Two qubits with antisymmetric exchange, and one mode with anisotropic coupling

With Pauli matrices X, Y, Z and an untruncated oscillator a, in units of a's quantum,
H = 0.5Z₁ + Z₂ − 0.25(X₁Z₂ − Z₁X₂) + a†a + [(0.8(X₁ + X₂) + 0.4i(Y₁ + Y₂))a† + h.c.].
Bound the ground energy E from below, by sums of squares and by constraints on the ground state's moments.

Bounds are rounded outwards (lower ones down, upper ones up). Gaps and percentages come from the printed numbers, unless stated otherwise.

H is real. A Ritz state with up to 16 quanta gives E ≤ −3.05846131, which is S ≈ 1.47 below the uncoupled level at −1.590. Dropping the square A†A with A = 0.8(X₁ + X₂) + 0.4i(Y₁ + Y₂) + a leaves −1.6 + 1.14Z₁ + 1.64Z₂ − 1.28X₁X₂ − 0.25(X₁Z₂ − Z₁X₂) − 0.32Y₁Y₂, so E ≥ −4.5790, a gap of 1.0 S.

Any other squares A†A may be dropped too, if what remains acts on the qubits alone. Letting A combine a, a† and qubit operators of the same symmetry gives −3.3020, closing 84% of that gap. Further terms in A, the best pair first, with the runners-up in brackets:
Z₁a and Z₁a†: −3.1409, 95% closed (in their place, the pair with Z₂a would reach about −3.1821 and that with X₁X₂a −3.2090).
X₁X₂a and X₁X₂a†: −3.1049, 97% closed (in their place, the pair with iY₁X₂a would reach about −3.1049 and that with X₂a −3.1370).
Z₁Z₂a and Z₁Z₂a†: −3.0825, 98% closed (in their place, the pair with iX₁Y₂a would reach about −3.0839 and that with Z₂a −3.0844).
iY₁a and iY₁a†: −3.0755, 99% closed (in their place, the pair with iY₁Z₂a would reach about −3.0760 and that with Z₁X₂a −3.0762).

Pruned and rounded, such a certificate is H = R + Σ Qᵢⱼvᵢ†vⱼ, with Q positive semidefinite and given by its lower triangle:
v = (X₁, iY₁, X₂, iY₁Z₂, Z₁X₂, iZ₁Y₂, a, a†, Z₁a, Z₁a†),
Q = [0.363; −0.337, 0.557; 0.154, −0.102, 0.075; −0.38, 0.293, −0.173, 0.417; −0.126, 0.483, 0.01, 0.039, 0.6; 0.416, −0.429, 0.17, −0.427, −0.207, 0.489; 0.144, −0.111, 0.065, −0.157, −0.015, 0.162, 0.061; 0.144, −0.111, 0.065, −0.157, −0.015, 0.162, 0.059, 0.061; 0.149, 0.25, 0.132, −0.257, 0.541, 0.106, 0.097, 0.097, 0.698; −0.251, 0.262, −0.102, 0.257, 0.129, −0.294, −0.097, −0.097, −0.059, 0.18].
Expanding reproduces H's terms with oscillators, for example:
X₁a: 0.144 + 0.144 + 0.25 + 0.262 = 0.8
iY₁a: −0.149 − 0.251 + 0.111 − 0.111 = −0.4
X₂a: 0.065 + 0.065 + 0.541 + 0.129 = 0.8
iY₂a: −0.106 − 0.294 = −0.4
a†a: 0.061 + 0.061 + 0.698 + 0.18 = 1
X₁Z₂a: −0.257 + 0.257 = 0
iY₁Z₂a: 0.157 − 0.157 = 0
Z₁X₂a: 0.132 − 0.102 − 0.015 − 0.015 = 0
iZ₁Y₂a: −0.162 + 0.162 = 0
a²: 0.059 − 0.059 = 0
What remains is R = −2.742 − 0.42(X₁X₂ + Z₁Z₂) − 0.25(X₁Z₂ − Z₁X₂) − 0.486Y₁Y₂, whose lowest eigenvalue gives E ≥ −3.234. This short version closes 88% of the first gap.

Allowing every A that is linear in the oscillator is the same as minimizing ⟨H⟩ over moments of degree 2 with all ⟨A†A⟩ ≥ 0, and gives −3.0751. An eigenstate also has ⟨[H, O]⟩ = 0, which that optimum violates. Of the most violated cases, these four gain most, with shares from unrounded bounds:
[H, X₁X₂a] = −0.8(X₁ + X₂) + 0.4(X₁Z₂ + Z₁X₂) + 0.5i(Y₁a − Y₂a) − X₁X₂a + 2iX₁Y₂a + iY₁X₂a − 0.8(X₁Z₂a² − X₁Z₂a†a + Z₁X₂a² − Z₁X₂a†a) has the mean 0.071. Imposed alone, it closes 10% of what is left.
[H, Z₂a] = −0.4X₂ − 0.8iY₂ − 0.8X₁Z₂ − 0.4iY₁Z₂ − Z₂a − 0.5iZ₁Y₂a + 0.8(X₂a² − X₂a†a) − 1.6i(Y₂a² + Y₂a†a) has the mean −0.095. Imposed alone, it closes 9.6% of what is left.
[H, Z₁a] = −0.4X₁ − 0.8iY₁ − 0.8Z₁X₂ − 0.4iZ₁Y₂ − Z₁a + 0.5iY₁Z₂a + 0.8(X₁a² − X₁a†a) − 1.6i(Y₁a² + Y₁a†a) has the mean −0.094. Imposed alone, it closes 8.8% of what is left.
[H, X₁a] = −0.8 + 0.4Z₁ − 0.8X₁X₂ − 0.4iX₁Y₂ − X₁a + iY₁a + 0.5iY₁X₂a − 0.8(Z₁a² − Z₁a†a) has the mean 0.035. Imposed alone, it closes 4.5% of what is left.
A ground state has ⟨O†[H, O]⟩ ≥ 0 as well, since O cannot lower its energy. One case limits the fourth moment:
O = a²: ⟨1.6(X₁a†²a + X₂a†²a) + 0.8i(Y₁a†²a + Y₂a†²a) + 2a†²a²⟩ ≤ 0.

In the table O runs over the products whose commutator fits the degree, and ⟨Oᵢ†[H, Oⱼ]⟩ is a positive matrix.
constraints | moments | lower bound | gap/S | time
degree 2: squares | 51 | −3.0751 | 0.011 | 20 ms
and [H, O] | 51 | −3.0613 | 0.0019 | 20 ms
and O†[H, O] | 51 | −3.0613 | 0.0019 | 40 ms
degree 4: squares alone | 125 | −3.0751 | 0.011 | 70 ms
and O†[H, O] for O = a² | 125 | −3.0665 | 0.0055 | 50 ms
and [H, O] | 125 | −3.0596 | 7.7e-4 | 50 ms
and O†[H, O] | 125 | −3.05846133* | 1.4e-8 | 0.3 s
*Proved, but the solver was too inaccurate to tell whether these constraints give more.
Squares of degree 4 alone gain nothing, as their quartic terms cannot cancel. The solver's residuals are bounded with the ground state's ‖aᵏψ‖ ≤ 2.4ᵏ, which follows from taking those powers for O. Maximizing ⟨H⟩ under the last row's constraints gives E ≤ −3.045 with no trial state.

With ⟨H⟩ held below the Ritz bound, the sixth row encloses these moments of the equal mixture of ground states:
moment | first row's optimum (uncertified) | proved
⟨Z₁⟩ | −0.248 | [−0.26, −0.22]
⟨Z₂⟩ | −0.529 | [−0.55, −0.53]
⟨X₁Z₂⟩ | 0.384 | [0.36, 0.46]
⟨Z₁X₂⟩ | 0.048 | [0.03, 0.09]
⟨X₁a⟩ | −1.290 | [−1.30, −1.25]
⟨iY₁a⟩ | 0.146 | [0.129, 0.139]
⟨X₂a⟩ | −1.149 | [−1.15, −1.11]
⟨iY₂a⟩ | 0.164 | [0.155, 0.161]
⟨a²⟩ | 1.827 | [1.77, 1.84]